Proving Temple's hypothesis for ¹A₁, ³A₁ and ³B₂ in LiH₃⁴⁺ (60° rhombus, R = 1.5 bohr)

Two electrons move in the continuum around fixed nuclei: H(1), Li, H(2) and H(3) go round a rhombus of side R, whose angle at H(1) is 60°, where R = 1.5. In atomic units Ĥ = h₁ + h₂ + 1/r₁₂, with h = −∇²/2 − 1/r_H(1) − 3/r_Li − 1/r_H(2) − 1/r_H(3). Energies omit the nuclear repulsion, 2·1/1.5 + 3·3/1.5 + 1/2.598 ≈ 7.718. The point group is C2v, with H(1) at (0, 1.30, −0.25), Li at (0, 0, 0.50), H(2) at (0, −1.30, −0.25) and H(3) at (0, 0, −1.00). In each of the sectors ¹A₁ (totally symmetric), ³A₁ and ³B₂ (transforming like y), the levels are E₀ ≤ E₁ ≤ …, with each multiplet counted once. How much repulsion must a bound on E₁ keep for Temple's inequality to bound E₀?

Bounds are rounded outwards (lower ones and ρ down, upper ones up). Gaps and widths come from the printed numbers, and the gaps are rounded up.

For a normalized ψ of K symmetrized correlated Gaussians, λ = ⟨Ĥ⟩ is an upper bound and r = (Ĥ − λ)ψ is the residual. If λ < ρ ≤ E₁, then (Ĥ − E₀)(Ĥ − ρ) ≥ 0, which gives Temple's E₀ ≥ λ − ‖r‖²/(ρ − λ). Even with half its kinetic energy, h is certified to stay above −12. So with T the electrons' kinetic energy and any s > 0, Ĥ + c ≥ (T + s)/2 for c = 24 + s/2. Dividing the product by Ĥ + c discounts the residual's short wavelengths, and gives the weighted bound E₀ ≥ λ − μ(ρ + c)/(ρ − λ) for a certified μ ≥ 2⟨r|(T + s)⁻¹|r⟩. Both norms are rounded up far enough to cover the rounding of λ.

The states of h below −0.87 are counted by the eigenvalues above 1 of its Birman–Schwinger kernel. Expanding that in 2024 Sturmians, with a bound on the rest, shows that eigenvalue number 30 is at most 0.977, so there are only 29: 12×a₁ + 7×b₂ + 7×b₁ + 3×a₂. Gaussian orbitals |i⟩ approximate those, and 3×a₁ + b₂ + b₁ more, marked °, allow for correlation. Bounds on their residuals prove h ≥ Σ eᵢ|i⟩⟨i| − 0.87(1 − P), where P projects on all 34. These are the main ones used below, with their radius about the centre of charge, their mean inverse distance from each kind of centre (which shows where they sit) and their e:

orbital | √⟨r²⟩ | ⟨1/r_H(1)⟩ | ⟨1/r_Li⟩ | ⟨1/r_H(3)⟩ | e
1a₁ | 0.737 | 0.68 | 2.97 | 0.69 | −6.526
2a₁ | 1.25 | 0.78 | 0.95 | 1.26 | −3.638
1b₂ | 1.42 | 0.94 | 0.83 | 0.67 | −3.317
3a₁ | 1.8 | 0.66 | 0.83 | 0.60 | −2.584
4a₁ | 1.9 | 0.63 | 0.68 | 0.77 | −2.158
2b₂ | 2.0 | 0.61 | 0.66 | 0.57 | −1.984
5a₁ | 2.2 | 0.53 | 0.64 | 0.59 | −1.840
6a₁ | 2.6 | 0.43 | 0.50 | 0.55 | −1.702
3b₂ | 2.8 | 0.47 | 0.48 | 0.40 | −1.606
7a₁ | 3.5 | 0.35 | 0.45 | 0.32 | −1.345
4b₂ | 2.9 | 0.48 | 0.42 | 0.44 | −1.230
5b₂ | 3.6 | 0.34 | 0.36 | 0.34 | −1.100
6b₂ | 3.6 | 0.35 | 0.35 | 0.34 | −1.092
11a₁ | 4.1 | 0.32 | 0.36 | 0.33 | −1.059
13a₁° | 2.3 | 0.71 | 1.48 | 0.57 | −0.689
8b₂° | 2.3 | 0.82 | 1.20 | 0.55 | −0.434
15a₁° | 2.1 | 0.79 | 2.31 | 0.67 | −0.208

Without repulsion a configuration has its bare energy, the sum of its e. A state with an electron outside P is only known to lie above −6.526 − 0.87 = −7.396, a ceiling on every bound from these orbitals. Bazley's projection restores part of the repulsion: by Cauchy–Schwarz, 1/r₁₂ is at least the operator that is (Q r₁₂ Q)⁻¹ on a set Q of configurations and 0 elsewhere, so that replacement lowers every level. A bound is set either by an eigenvalue of the matrix inside Q or by something left outside. Q starts from the lowest two configurations. Each later step adds the lowest one outside if that holds the bound down, and otherwise the one that gains most at that step. The first few give a certificate: with their bare energies D on a diagonal and a rounded matrix M ≥ Q r₁₂ Q, completing squares in D + M⁻¹ − x leaves as many negative ones as there are eigenvalues below x. That is done with the exact M⁻¹ and shown rounded, without terms under 0.0005, and rounding M and x can leave it a little below the table's row for the same configurations. The conclusions use each table's last row, and not these short certificates. Each table also shows how far below λ the two bounds on E₀ fall with that ρ, rounded up.

¹A₁ has 15·16/2 (a₁⊗a₁) + 8·9/2 (b₂⊗b₂) + 8·9/2 (b₁⊗b₁) + 3·4/2 (a₂⊗a₂) = 198 configurations. With K = 256 (56 s), λ = −11.3566403, ‖r‖² = 0.284, s = 5, c = 26.5 and μ = 1.41×10⁻⁶.

added to Q | its bare energy | ρ set by | ρ | ρ − λ | Temple gap | weighted gap
nothing |  | 1a₁ 2a₁ | −10.164 | 1.1926403 | 0.239 | 0.0000194
(1a₁)² | −6.526 − 6.526 = −13.052 | 1a₁ 2a₁ | −10.164 | 1.1926403 | 0.239 | 0.0000194
1a₁ 2a₁ | −6.526 − 3.638 = −10.164 | Q's matrix | −9.433 | 1.9236403 | 0.148 | 0.0000126
1a₁ 5a₁ | −6.526 − 1.840 = −8.366 | Q's matrix | −9.413 | 1.9436403 | 0.147 | 0.0000124
1a₁ 15a₁° | −6.526 − 0.208 = −6.734 | Q's matrix | −9.399 | 1.9576403 | 0.146 | 0.0000124
1a₁ 11a₁ | −6.526 − 1.059 = −7.585 | Q's matrix | −9.388 | 1.9686403 | 0.145 | 0.0000123
1a₁ 6a₁ | −6.526 − 1.702 = −8.228 | Q's matrix | −9.379 | 1.9776403 | 0.144 | 0.0000123
all 198 |  | Q's matrix | −9.336 | 2.0206403 | 0.141 | 0.0000120

Dropping the repulsion already gives ρ > λ. For the first three, with x = −9.414:

rows of M | rows of M⁻¹, to four decimals | diagonal of D + M⁻¹ − x
0.740  −0.183  −0.069 | 1.4061  0.1943  0.0714 | −2.2319
−0.183  1.441  −0.318 | 0.1943  0.7434  0.1124 | −0.0066
−0.069  −0.318  2.223 | 0.0714  0.1124  0.4681 | 1.5161

The quadratic form is about −2.232(v₁ − 0.087v₂ − 0.032v₃)² + 1.518(v₃ + 0.078v₂)² + 0.0011v₂². Outside Q nothing is below 1a₁ 3a₁ at −9.110, so E₁ ≥ −9.414, against the table's −9.413.

³A₁ has 15·14/2 (a₁⊗a₁) + 8·7/2 (b₂⊗b₂) + 8·7/2 (b₁⊗b₁) + 3·2/2 (a₂⊗a₂) = 164 configurations. With K = 256 (55 s), λ = −9.450304, ‖r‖² = 0.278, s = 5, c = 26.5 and μ = 6.33×10⁻⁶.

added to Q | its bare energy | ρ set by | ρ | ρ − λ | Temple gap | weighted gap
nothing |  | 1a₁ 3a₁ | −9.110 | 0.340304 | 0.817 | 0.000324
1a₁ 2a₁ | −6.526 − 3.638 = −10.164 | 1a₁ 3a₁ | −9.110 | 0.340304 | 0.817 | 0.000324
1a₁ 3a₁ | −6.526 − 2.584 = −9.110 | 1a₁ 4a₁ | −8.684 | 0.766304 | 0.363 | 0.000148
1a₁ 4a₁ | −6.526 − 2.158 = −8.684 | Q's matrix | −8.528 | 0.922304 | 0.302 | 0.000124
1a₁ 7a₁ | −6.526 − 1.345 = −7.871 | Q's matrix | −8.516 | 0.934304 | 0.298 | 0.000122
1a₁ 13a₁° | −6.526 − 0.689 = −7.215 | Q's matrix | −8.502 | 0.948304 | 0.294 | 0.000121
1a₁ 15a₁° | −6.526 − 0.208 = −6.734 | Q's matrix | −8.501 | 0.949304 | 0.293 | 0.000121
all 164 |  | Q's matrix | −8.484 | 0.966304 | 0.288 | 0.000119

Dropping the repulsion already gives ρ > λ. For the first three, with x = −8.529:

rows of M | rows of M⁻¹, to four decimals | diagonal of D + M⁻¹ − x
1.557  −0.065  −0.151 | 0.6485  0.0271  0.0531 | −0.9865
−0.065  1.721  −0.086 | 0.0271  0.5835  0.0288 | 0.0025
−0.151  −0.086  1.888 | 0.0531  0.0288  0.5352 | 0.3802

The quadratic form is about −0.986(v₁ − 0.028v₂ − 0.054v₃)² + 0.383(v₃ + 0.079v₂)² + 0.0009v₂². Outside Q nothing is below 1a₁ 5a₁ at −8.366, so E₁ ≥ −8.529, against the table's −8.528.

³B₂ has 15·8 (a₁⊗b₂) + 8·3 (b₁⊗a₂) = 144 configurations. With K = 256 (55 s), λ = −9.1225016, ‖r‖² = 0.260, s = 5, c = 26.5 and μ = 4.15×10⁻⁶.

added to Q | its bare energy | ρ set by | ρ | ρ − λ | Temple gap | weighted gap
nothing |  | 1a₁ 2b₂ | −8.510 | 0.6125016 | 0.425 | 0.0001219
1a₁ 1b₂ | −6.526 − 3.317 = −9.843 | 1a₁ 2b₂ | −8.510 | 0.6125016 | 0.425 | 0.0001219
1a₁ 2b₂ | −6.526 − 1.984 = −8.510 | 1a₁ 3b₂ | −8.132 | 0.9905016 | 0.263 | 0.0000770
1a₁ 3b₂ | −6.526 − 1.606 = −8.132 | Q's matrix | −7.992 | 1.1305016 | 0.230 | 0.0000680
1a₁ 8b₂° | −6.526 − 0.434 = −6.960 | Q's matrix | −7.985 | 1.1375016 | 0.229 | 0.0000676
1a₁ 6b₂ | −6.526 − 1.092 = −7.618 | Q's matrix | −7.976 | 1.1465016 | 0.227 | 0.0000671
1a₁ 5b₂ | −6.526 − 1.100 = −7.626 | Q's matrix | −7.971 | 1.1515016 | 0.226 | 0.0000668
all 144 |  | Q's matrix | −7.955 | 1.1675016 | 0.223 | 0.0000660

Dropping the repulsion already gives ρ > λ. For the first three, with x = −7.993:

rows of M | rows of M⁻¹, to four decimals | diagonal of D + M⁻¹ − x
1.548  −0.212  −0.321 | 0.6714  0.0686  0.0772 | −1.1786
−0.212  1.975  0.089 | 0.0686  0.5141  −0.0088 | −0.0029
−0.321  0.089  2.712 | 0.0772  −0.0088  0.3782 | 0.2392

The quadratic form is about −1.179(v₁ − 0.058v₂ − 0.066v₃)² + 0.244(v₃ − 0.017v₂)² + 0.0010v₂². Outside Q nothing is below 1a₁ 4b₂ at −7.756, so E₁ ≥ −7.993, against the table's −7.992.

Below, E₀ is enclosed by λ and the smallest gap. Separate Ritz calculations bound E₁ from above. The width of E₀'s enclosure is given relative to the ionization energy (the ion's ground energy, from a separate trial function, less this level's upper bound: −6.524 + 11.356 = 4.832 for ¹A₁, −6.524 + 9.450 = 2.926 for ³A₁, −6.524 + 9.122 = 2.598 for ³B₂).

sector | leading configurations of E₀ → E₁ (uncertified) | E₀ | width | E₁ | E₁ − E₀
¹A₁ | (1a₁)² (96%) → 1a₁ 2a₁ (94%) | [−11.3566523, −11.3566403] | 0.00025% | [−9.336, −9.271] | [2.020, 2.086]
³A₁ | 1a₁ 2a₁ (98%) → 1a₁ 3a₁ (96%) | [−9.450423, −9.450304] | 0.0041% | [−8.484, −8.463] | [0.966, 0.988]
³B₂ | 1a₁ 1b₂ (98%) → 1a₁ 2b₂ (94%) | [−9.1225676, −9.1225016] | 0.0025% | [−7.955, −7.930] | [1.167, 1.193]

The second Ritz value of ψ's Gaussians, −9.268 in ¹A₁, −8.459 in ³A₁ and −7.921 in ³B₂, is above E₁ and would be a false ρ. The lowest triplet is ³A₁, as the same methods give ³B₂ ≥ −9.1225676, ³B₁ ≥ −8.611 and ³A₂ ≥ −7.828.